Glauber dynamics of the Ising antiferromagnet in a field on the honeycomb lattice

Every site of the honeycomb lattice (each site has 3 neighbours) has a spin + or −. A configuration's weight has a factor 3/5 per bond with equal spins and 3 per +. At rate 1 each site is redrawn given the rest. Bound the generator's least nonzero decay rate Δ, for all large periodic systems whose sides are multiples of 6 cells.

All bounds and ranges are rounded outwards (lower limits down, upper ones up). The percentage width comes from the printed bounds.

Dobrushin's bound. A one-site difference between two coupled copies heals at rate 1. It spreads to a neighbour no faster than its influence, the total variation by which it changes that neighbour's law. So Δ ≥ 1 − Σ influence. Throughout, outside neighbours are treated as independent, even if shared or adjacent, which only adds cases. A site's law, as one neighbour (the partner) changes, with one row for each value of its odds:
other neighbours | odds +:− without the partner | P(+) if the partner is +, − | influence
++ | 27:25 | 81/206, 9/14 | 180/721
+− | 3:1 | 9/14, 5/6 | 4/21
−− | 25:3 | 5/6, 125/134 | 20/201
Here 1 − (3·180/721) gives Δ ≥ 181/721.

Pairs. Minus the generator is a sum H of projectors hₓ = 1 − (conditional average over site x), which commute unless adjacent, so H² ≥ H + Σ{h,h′} over bonds. Also {h,h′} ≥ −c(h + h′), with c the two sites' maximal correlation given the rest. The largest distinct values:
their odds without each other | joint weights | c²
27:25, 27:25 | [[729,1125], [1125,625]] | 810000²/(1854·1750·1854·1750) = 32400/519841
So the largest c equals the largest influence, and this gains nothing on Dobrushin.

The coefficient of h may depend on the other sites, which h leaves alone. An exact check shows {h,h′} + ah + a′h′ ≥ 0 with these a, listed by the site's odds without its partner, for partner +, −:
27:25 → 0.22, 0.3; 3:1 → 0.17, 0.28; 25:3 → 0.1, 0.22
Over its bonds, a site's a add up to 3·0.22 = 0.66 amid +++; 0.3 + 2·0.17 = 0.64 amid ++−; 2·0.28 + 0.1 = 0.66 amid +−−; 3·0.22 = 0.66 amid −−−. The largest possible sum is 0.66, so Δ ≥ 0.34.

Clusters. A semidefinite program shares the products in H² among the bonds and the connected sets of k sites, so that each set's Σb{h,h′} + Σah is ≥ 0 for every boundary. Then Δ ≥ 1 − Σa, summed over the sets that contain a site.
k | shapes | boundary cases | Δ ≥ (each a constant) | Δ ≥ (each a depends on the neighbours) | unknowns in the latter | seconds
2 | 1 | 6 | 0.251 | 0.368 | 6 | 0.01
3 | 1 | 18 | 0.298 | 0.379 | 20 | 0.04
4 | 2 | 37 | 0.368 | 0.387 | 36 | 0.2
5 | 2 | 84 | 0.371 | 0.389 | 65 | 3
Without the positive products of non-neighbours, k = 5 gives 0.378.

Upper bound. Δ ≤ ⟨H²⟩/⟨H⟩ for any test function. Take Σεₓuₓ, with u = 1, −1 on +, − and ε alternating in sign. With dₓ = hₓuₓ, the ratio is 1 + 2Σ_bonds Re(ε*ε′)⟨dd′⟩/Σ_sites |ε|²⟨d²⟩. Each average lies between its extremes over all boundary conditions of a surrounding patch:
patch | ⟨d²⟩ | ⟨dd′⟩ | Δ ≤
6 sites (0.01 s) | 0.681 to 0.909 | 0.128 to 0.208 | 0.578
10 sites (0.01 s) | 0.713 to 0.846 | 0.136 to 0.19 | 0.518
14 sites (0.02 s) | 0.749 to 0.832 | 0.144 to 0.17 | 0.481
20 sites (0.3 s) | 0.78 to 0.823 | 0.151 to 0.167 | 0.450
Per cell, the last is 1 + (−6·0.151)/(2·0.823). So 0.389 ≤ Δ ≤ 0.450, a width of 14% of the upper bound.